Four electrons on a ring with a lattice of two wells

Four electrons (ħ = m = 1) move in the continuum on a ring of circumference 12, with −6 ≤ x ≤ 6, in the potential v(x) = −2 cos(πx/3). They have the softened Coulomb repulsion w(r) = 0.5/√(r² + 1) along the chord r = (12/π)|sin(πΔx/12)|. E is the lowest singlet without flux. What does a flux Φ of half a quantum do?

Bounds, including those on w and one-electron levels, are rounded outwards (lower ones down, upper ones up). Gaps come from the printed numbers.

The lowest one-electron levels are:
Φ | orbital | free wavenumber | energy to first order in v | certified at least
0 | 1 | 0 | 0 + 0 | −1.296
0 | 2, 3 | ±(1/6)π | 0.137 + 0 ± 1.000 | −1.296, 0.025
0 | 4, 5 | ±(1/3)π | 0.548 + 0 ± 0 | 0.035, 1.112
0 | 6, 7 | ±(1/2)π | 1.234 + 0 ± 0 | 1.219, 1.865
½ | 1, 2 | ±(1/12)π | 0.034 + 0 ± 0 | −1.296, −1.296
½ | 3, 4 | ±(1/4)π | 0.308 + 0 ± 0 | 0.030, 0.030
Dropping w gives E ≥ −2 × 1.296 − 2 × 1.296 = −5.184, and w ≥ w(12/π) ≥ 0.126 for each of six pairs raises that to −4.428.

A preliminary trial state gives E ≤ −3.84. Bazley's inequality w ≥ P[P(w + c)⁻¹P]⁻¹P − c holds for any projection P and shift c > 0. If P keeps the orbital products with energy under the cutoff −3.84 + 6c, all others stay at or above −3.84, and a finite matrix gives the bound. Projected singly, the pairs in the orbitals (1,1,2,2), even or odd under exchange, would trade means for harmonic means:
pair | number | ⟨w⟩ | 1/⟨1/(w + 0.2)⟩ − 0.2
(1,1) even | 1 | 0.271 | 0.226
(1,2) odd | 3 | 0.271 − 0.141 ≈ 0.130 | 0.130
(1,2) even | 1 | 0.271 + 0.141 ≈ 0.412 | 0.400
(2,2) even | 1 | 0.271 | 0.226
First order is about −5.184 + 0.271 + 3 × 0.130 + 0.412 + 0.271 ≈ −3.840. The cutoff −2.64 keeps nine singlets and gives −3.855. The best trial state's main configurations in the first eight orbitals have these uncertified weights.
orbitals | energy | in that matrix's lowest state | in the best trial state
(1,1,2,2) | −2 × 1.296 − 2 × 1.296 = −5.184 | 0.9994 | 0.9985
(1,2,3,4) | −1.296 − 1.296 + 0.025 + 0.035 = −2.532 | left out | 0.0004
(1,1,2,6) | −2 × 1.296 − 1.296 + 1.219 = −2.669 | 0.0003 | 0.0003
(1,2,2,5) | −1.296 − 2 × 1.296 + 1.112 = −2.776 | 0.0003 | 0.0003
all others | – | under 0.0005 | 0.0005

Rayleigh–Ritz gives upper bounds, and gaps are relative to w's effect, 1.34.
c | cutoff | states | lower | upper | gap | time
0.2 | −2.64 | 9 | −3.855 | −3.840 | 1.1% | 30 ms
0.5 | −0.84 | 45 | −3.8454 | −3.8424 | 0.22% | 40 ms
1 | 2.16 | 230 | −3.84322 | −3.84285 | 0.028% | 90 ms
1.5 | 5.16 | 766 | −3.842981 | −3.842900 | 0.0060% | 0.33 s
So −3.842981 ≤ E ≤ −3.842900. The trial state has ⟨Σw⟩ ≈ 1.34 and largest natural occupations 1.999, 1.999, 0.001, 0.001.

The same method encloses the other states.
state | bound without w | main orbitals and weight | lower | upper | minus E
lowest triplet at Φ = 0 | −3.863 | (1,1,2,3), 53% | −2.612338 | −2.612254 | [1.230562, 1.230727]
lowest quintet at Φ = 0 | −2.532 | (1,2,3,4), over 99% | −1.380628 | −1.380600 | [2.462272, 2.462381]
lowest singlet at Φ = ½ | −5.184 | degenerate | −3.842935 | −3.842907 | [−0.000035, 0.000074]
lowest triplet at Φ = ½ | −3.858 | degenerate | −2.612231 | −2.612147 | [1.230669, 1.230834]
lowest quintet at Φ = ½ | −2.532 | degenerate | −1.380751 | −1.380719 | [2.462149, 2.462262]
These enclosures do not resolve the ground state's shift. The ground state is a singlet at both fluxes.

Other repulsions give:
w | ground state at Φ = 0 | at Φ = ½ | shift
0.05/√(r² + 1) | singlet [−5.04832, −5.04830] | singlet [−5.04832, −5.04830] | [−0.00002, 0.00002]
0.125/√(r² + 1) | singlet [−4.84698, −4.84696] | singlet [−4.84698, −4.84696] | [−0.00002, 0.00002]
0.25/√(r² + 1) | singlet [−4.51182, −4.51178] | singlet [−4.51182, −4.51178] | [−0.00004, 0.00004]
0.75/√(r² + 1) | singlet [−3.17652, −3.17602] | singlet [−3.17656, −3.17601] | [−0.00054, 0.00051]